Ground state of a quantum graph with two independent loops and seven Dirichlet ends

The wires are AB, AC, BC, CD, DE, DF, DG, EH, HI, HJ, IK, JK, KL, AO, BO, EO, IO, JO, LO, LO of length 1. On each, the Hamiltonian is −d²/dx². At an end marked O, ψ = 0. At the vertices A to L, ψ is continuous and its outgoing slopes add up to zero. Bound the lowest level λ₁.

Bounds are rounded outwards (lower ones down, upper ones up), and the tabulated energies are rounded up. Gaps come from the printed bounds.

The total length is 20, and cutting DF or DG would isolate a part from O, so rearrangement onto an interval with one free end gives λ₁ ≥ π²/1600 ≥ 0.00616.

The torsion function w solves −w″ = 1. Its vertex values, named after the vertices, obey Σ(own − neighbour's)/ℓ = Σℓ/2, summed over a vertex's wires, of lengths ℓ:

6A − 2B − 2C = 3
−2A + 6B − 2C = 3
−2A − 2B + 6C − 2D = 3
−C + 4D − E − F − G = 2
−2D + 6E − 2H = 3
−2D + 2F = 1
−2D + 2G = 1
−2E + 6H − 2I − 2J = 3
−2H + 6I − 2K = 3
−2H + 6J − 2K = 3
−2I − 2J + 6K − 2L = 3
−2K + 6L = 3

So (A, B, C, D, E, F, G, H, I, J, K, L) = (297, 297, 435, 552, 351, 605, 605, 342, 258, 258, 273, 144)/106.

wire | ℓ | w, with x from the first end | maximum | ∫w | ∫w²
AB | 1 | 297/106 + x/2 − x²/2 | 2.927 at x = 1/2 | 2.885 | 8.326
AC | 1 | 297/106 + 191x/106 − x²/2 | 4.104 at C | 3.536 | 12.647
BC | 1 | 297/106 + 191x/106 − x²/2 | 4.104 at C | 3.536 | 12.647
CD | 1 | 435/106 + 85x/53 − x²/2 | 5.208 at D | 4.739 | 22.561
DE | 1 | 276/53 − 74x/53 − x²/2 | 5.208 at D | 4.343 | 19.161
DF | 1 | 276/53 + x − x²/2 | 5.7075 at F | 5.541 | 30.724
DG | 1 | 276/53 + x − x²/2 | 5.7075 at G | 5.541 | 30.724
EH | 1 | 351/106 + 22x/53 − x²/2 | 3.397 at x = 22/53 | 3.352 | 11.239
HI | 1 | 171/53 − 31x/106 − x²/2 | 3.226 at H | 2.914 | 8.542
HJ | 1 | 171/53 − 31x/106 − x²/2 | 3.226 at H | 2.914 | 8.542
IK | 1 | 129/53 + 34x/53 − x²/2 | 2.640 at x = 34/53 | 2.588 | 6.701
JK | 1 | 129/53 + 34x/53 − x²/2 | 2.640 at x = 34/53 | 2.588 | 6.701
KL | 1 | 273/106 − 38x/53 − x²/2 | 2.575 at K | 2.050 | 4.329
AO | 1 | 297/106 − 122x/53 − x²/2 | 2.802 at A | 1.484 | 2.859
BO | 1 | 297/106 − 122x/53 − x²/2 | 2.802 at B | 1.484 | 2.859
EO | 1 | 351/106 − 149x/53 − x²/2 | 3.311 at E | 1.739 | 3.939
IO | 1 | 129/53 − 205x/106 − x²/2 | 2.434 at I | 1.300 | 2.186
JO | 1 | 129/53 − 205x/106 − x²/2 | 2.434 at J | 1.300 | 2.186
LO | 1 | 72/53 − 91x/106 − x²/2 | 1.358 at L | 0.763 | 0.737
LO | 1 | 72/53 − 91x/106 − x²/2 | 1.358 at L | 0.763 | 0.737

For a positive function, the least value of −w″/w is a lower bound (Barta), so λ₁ ≥ 1/max w ≥ 0.1752. As a trial state, w gives λ₁ ≤ ∫w/∫w² ≈ 55.36/198.3, at most 0.2792.

Grounding one more vertex (ψ = 0 there) gives a lowest level of at most λ₂. The new torsion function peaks at 4.568 for A, 4.568 for B, 3.149 for C, 73/32 for D, 7/2 for E, 2.995 for F, 2.995 for G, 67/14 for H, 5.345 for I, 5.345 for J, 109/20 for K and 79/14 for L. With D grounded it has A = 3/2, B = 3/2, C = 3/2, E = 5/4, F = 1/2, G = 1/2, H = 9/4, I = 2, J = 2, K = 9/4, L = 5/4 and peaks on HI, on HJ, on IK and on JK, so Barta gives λ₂ ≥ 0.438.

With more digits, the energy of w is 55.3601/198.345 ≈ 0.27911, and its variance is 20/198.345 − 0.27911² ≈ 0.02293. Temple's bound is 0.27911 − 0.02293/(0.438 − 0.27911), so λ₁ ≥ 0.1347, no better than Barta's 0.1752. Each further step solves −v″ = w and replaces w by v. The table gives its energy and variance, and Temple's bound both with λ₂ ≥ 0.438 and with λ₂ ≥ 0.55, which an exact count of levels proves.

step | upper | variance | lower, with 0.438 | with 0.55 | smaller gap/upper | time so far
1 | 0.27911 | 0.02293 | 0.1347 | 0.1944 | 30% | <1 ms
2 | 0.2567 | 0.00159 | 0.2479 | 0.2512 | 2.1% | 4 ms
3 | 0.25299 | 0.000282 | 0.25146 | 0.25204 | 0.38% | 6 ms
4 | 0.252285 | 5.5×10⁻⁵ | 0.25198 | 0.25210 | 0.073% | 9 ms